A spin-3 Bose gas with collision energies 4, 0, 7, 6: bounds for all particle numbers

N bosons of spin f = 3 share one spatial mode, so each has 7 states. With n_F the number of pairs of total spin F = 0, 2, 4, 6,
H = 4 n₀ + 7 n₄ + 6 n₆.
Bound the ground-state energy E_N for every N, and the energy per pair e = lim 2E_N/N².

Bounds are rounded outwards (lower ones down, upper ones up). Gaps and percentages come from the printed numbers.

The energy per pair is linear in the fractions x_F of pairs with each F, and any condensate bounds it from above. In one Zeeman state the x_F are squared Clebsch–Gordan coefficients, and the energies are about 6 for |3⟩, 6.455 for |2⟩, 4.545 for |1⟩ and 4.805 for |0⟩. The lowest has x = (0, 2/7, 20/77, 5/11). Among all superpositions of two Zeeman states, the following have the two lowest interior minima. The state √p |3⟩ + √(1 − p) |−3⟩ has 6 p² + 6 (1 − p)² + (304/77) p(1 − p), which is 307/77 ≤ 3.988 at p = 1/2. The state √p |2⟩ + √(1 − p) |0⟩ has (71/11) p² + (370/77) (1 − p)² + (70/11) p(1 − p), which is 17695/4147 ≤ 4.267 at p = 125/377. A search over all 7 amplitudes finds nothing below the best of these, so e ≤ 3.988, with x ≈ (0.143, 0.298, 0.058, 0.501).

For k = 1, …, 6, the rank-k multipole's square, N + 2 Σ R_k(F) n_F with the 6j symbol R_k(F) = 7{3 3 F; 3 3 k}, isn't negative. So G_k = Σ R_k(F) x_F ≥ −1/(N − 1), which tends to 0. Minimizing over the x_F under such conditions bounds e from below. Start from e ≥ 0 at x₂ = 1, and each time impose the violated one that gains most.
1. G₁ = (−12 x₀ − 9 x₂ − 2 x₄ + 9 x₆)/12 is −0.75 there. Imposing G₁ ≥ 0 gives e ≥ 3.000, at x₂ = 1/2 and x₆ = 1/2. In its place, G₄ (which was −0.50) would give 1.333.
2. G₄ = (198 x₀ − 99 x₂ + 97 x₄ + 9 x₆)/198 is −5/22 there. Imposing G₄ ≥ 0 gives e ≥ 3.714, at x₀ = 1/7, x₂ = 1/3 and x₆ = 11/21.
All 6 now hold. As Σ x_F = 1,
4 x₀ + 7 x₄ + 6 x₆ = 26/7 + (20/7) G₁ + (22/7) G₄ + (20/9) x₄,
so for every N, (26/7) N(N − 1) − 6 N ≤ 2E_N ≤ (307/77) N(N − 1).

Unrounded, the best condensate has G₁ = 0, G₂ ≈ 0.42, G₃ = 0, G₄ ≈ 0.045, G₅ = 0, G₆ ≈ 0.27. With its energy rounded up to 3.988, the excess of 0.274 over 3.714 comes from the certificate's terms (multiplier times value in the unrounded state), led by (22/7)·0.0455 for G₄ (52%) and (20/9)·0.0584 for x₄ (47%). The other 1% is rounding.

Any q of the bosons have at least the q-particle ground energy, so that energy per pair also bounds e. It can be taken for the plain H, or after subtracting the best multiples of the G_k.
q | levels | e ≥, plain | e ≥, with G_k | gap | time
2 | 4 | 0.000 | 3.714 | 23% | <1 ms
3 | 8 | 2.393 | 3.753 | 20% | 70 ms
4 | 18 | 2.794 | 3.776 | 18% | 0.1 s
6 | 58 | 3.256 | 3.825 | 14% | 0.2 s
8 | 151 | 3.507 | 3.865 | 10% | 0.3 s
12 | 676 | 3.673 | 3.911 | 6.5% | 1 s
Gaps are shares of 145/28 − 3.988, the gain over the mean pair energy. So 3.911 ≤ e ≤ 3.988, with the lower bound from the row q = 12, whose own certificate isn't printed. With the energy capped at that upper bound, the linear program proves that the optimal condensate has 0.082 ≤ x₀ and a spin per boson, √(12 G₁), of at most 1.08.

At finite N, the bounds on E_N are:
N | ≥ (same certificate) | ≥ (linear program at this N) | ≤ (diagonalization) | ≤ (condensate)
8 | 80.0 | 80.0 | 98.3 | 111.7
9 | 106.7 | 106.7 | 129.5 | 143.6
12 | 209.1 | 209.1 | 242.5 | 263.2
16 | 397.7 | 397.7 | 450.8 | 478.5
24 | 953.1 | 953.1 | 1058.8 | 1100.5